Ground-state bootstrap of a chain of quartic oscillators

On the whole of ℝ³, with ħ = 1, H = 0.125p_x² + 0.5p_y² + 0.5p_z² + V and
  V = 0.25(x⁴ + y⁴ + z⁴) + 3yz + 0.5(x² − y²)².
Bound the ground energy E₀ on both sides.

Bounds, including derived ones, are rounded outwards (lower ones down, upper ones up). Widths, growth factors and percentages come from the printed numbers.

Expanded, V = 0.75x⁴ − x²y² + 0.75y⁴ + 0.25z⁴ + 3yz. The ground state is invariant under x → −x and (y, z) → (−y, −z). The partial derivatives of V are
  V_x = 3x³ − 2xy²
  V_y = −2x²y + 3y³ + 3z
  V_z = z³ + 3y
Stationarity, ⟨[H, O]⟩ = 0, gives
  O = xp_x: ⟨p_x²⟩ = 12⟨x⁴⟩ − 8⟨x²y²⟩
  O = yp_y: ⟨p_y²⟩ = −2⟨x²y²⟩ + 3⟨y⁴⟩ + 3⟨yz⟩
  O = zp_z: ⟨p_z²⟩ = ⟨z⁴⟩ + 3⟨yz⟩
  O = yp_z − zp_y: 2⟨x²yz⟩ − 3⟨y³z⟩ + ⟨yz³⟩ + 3⟨y²⟩ − 3⟨z²⟩ = 0
So E₀ = ⟨ε⟩, with ε = 2.25x⁴ − 3x²y² + 2.25y⁴ + 0.75z⁴ + 6yz.

Every state has ⟨O†O⟩ ≥ 0, and the ground state also has ⟨O†[H, O]⟩ ≥ 0, as O cannot lower its energy. For O = ∂_x + W, with a polynomial W, these are ⟨P⟩ ≥ 0 and ⟨N⟩ ≥ 0, where
  P = 4xV_x + W² − W_x, N = ½V_xx − 2WV_x + 0.125W_x² + 0.5W_y² + 0.5W_z², and likewise in the other variables, with their own ⟨p²⟩ from above as the first term of P.

From below:
  O = ∂_x + 0.4x: P₁ = 12x⁴ − 8x²y² + 0.16x² − 0.4
  O = ∂_y + 1.4y + 1.2z: P₂ = −2x²y² + 3y⁴ + 1.96y² + 6.36yz + 1.44z² − 1.4
  O = ∂_z + 1.2y + 1.1z: P₃ = z⁴ + 1.44y² + 5.64yz + 1.21z² − 1.1
  ε − 0.125P₁ − 0.5P₂ − 0.5P₃ = 0.75x⁴ − x²y² + 0.75y⁴ + 0.25z⁴ − 0.02x² − 1.7y² − 1.325z² + 1.3
This equals −2.3 + vᵀGv, where the positive pivots of G's Gaussian elimination show that it is a sum of squares:
  v = (z², y², x², 1), G = [0.25, 0, 0, −0.6625; 0, 0.75, −0.5, −0.85; 0, −0.5, 0.75, −0.01; −0.6625, −0.85, −0.01, 3.6], pivots ≈ 0.25, 0.75, 0.42, 0.083
Hence E₀ ≥ −2.3.

From above:
  O = ∂_x + 4.7x: N₄ = −28.2x⁴ + 18.8x²y² + 4.5x² − y² + 2.76125
  O = ∂_y + 1.9y + 0.4z: N₅ = 7.6x²y² + 1.6x²yz − 11.4y⁴ − 2.4y³z − x² + 4.5y² − 11.4yz − 2.4z² + 1.885
  O = ∂_z + 0.4y + 1.5z: N₆ = −0.8yz³ − 3z⁴ − 2.4y² − 9yz + 1.5z² + 1.205
  −ε − 0.089N₄ − 0.27N₅ − 0.33N₆ = 0.2598x⁴ − 0.7252x²y² − 0.432x²yz + 0.828y⁴ + 0.648y³z + 0.264yz³ + 0.24z⁴ − 0.1305x² − 0.334y² + 0.048yz + 0.153z² − 1.15235125
This equals −1.53 + vᵀGv:
  v = (z², yz, y², x², 1), G = [0.24, 0.132, −0.17, 0, 0.0765; 0.132, 0.34, 0.324, −0.216, 0.024; −0.17, 0.324, 0.828, −0.3626, −0.167; 0, −0.216, −0.3626, 0.2598, −0.06525; 0.0765, 0.024, −0.167, −0.06525, 0.37764875], pivots ≈ 0.24, 0.27, 0.056, 0.074, 0.034
Hence E₀ ≤ 1.53.

Give weight 1 to x, y and z and weight 2 to each momentum. Both conditions, for all O up to a total weight, and stationarity, for products of two such O, form a semidefinite program in the moments. Its least and greatest ⟨H⟩ bound E₀, and its duals are checked exactly. The width between the bounds is relative to the zero-point energy, E₀ − min V ≈ 3.47.

constraints | free moments | lower | upper | width | seconds
⟨V⟩ with position moments only | 13 | −3.4857 | none | — | 0.03
weight 2, without ⟨O†[H, O]⟩ ≥ 0 | 12 | −2.21 | none | — | 0.04
weight 2 (13 operators) | 12 | −2.21 | 1.14 | 0.97 | 0.07
weight 3 (32 operators) | 32 | −0.18 | 0.76 | 0.27 | 0.2
weight 4 (71 operators) | 65 | −0.031 | 0.19 | 0.064 | 1
weight 5 (140 operators) | 129 | −0.01798 | 0.027 | 0.013 | 13
weight 6 (259 operators) | 225 | −0.017116 | −0.005 | 0.0035 | 120

Trial states give E₀ ≤ 0.14 (Hartree product) and E₀ ≤ −0.017064 (24 oscillator states a variable). The bootstrap's upper bound passes the first at weight 5.

With constraints left out at weight 4, each bound's distance from the opposite end of the best interval, [−0.017116, −0.017064], grows by the factor in brackets:

restriction | lower | upper
no product of two momenta | −0.068 (×3.7) | 0.28 (×1.4)
no O above weight 2 mixes three variables | −0.032 (×1.1) | 0.20 (×1.0)
⟨O†O⟩ only without momenta | −0.81 (×57) | 0.33 (×1.7)
⟨O†[H, O]⟩ ≥ 0 only to weight 3, stationarity kept | −0.18 (×12) | 0.76 (×3.8)
no O of weight 4 acts on z | −0.094 (×5.5) | 0.53 (×2.6)

The same constraints bound other means. The further columns are uncertified.

mean of | certified at weight 4 | a loose optimum at weight 2, without ⟨O†[H, O]⟩ ≥ 0 | Hartree product state
x² | [0.42, 0.76] | 1.394 | 0.51
y² | [1.03, 1.41] | 2.07 | 1.29
z² | [1.54, 2.03] | 2.64 | 1.98
x²y² | [0.57, 1.24] | 2.89 | 0.66
yz | [−1.53, −1.07] | −2.14 | −1.41
x²z² | [0.77, 1.63] | 3.68 | 1.02
x⁴ | [0.45, 0.96] | 1.943 | 0.52
p_x² | [0.76, 1.64] | 0.18 | 0.91

The loose optimum has ⟨x⁴⟩/⟨x²⟩² = 1.00, as if |x| took a single value, while the true ratio is in [0.7, 5.5]. The variance of y is at least 1.03, so the dipole sum rule makes its polarizability at least 4 × 1.03² ≥ 4.243. A Gaussian with variances 0.33, 0.16 and 0.21, centred at (0, −1, 1.3), gives E₀ ≤ 0.241, above the best upper bound by 7.4% of the zero-point energy.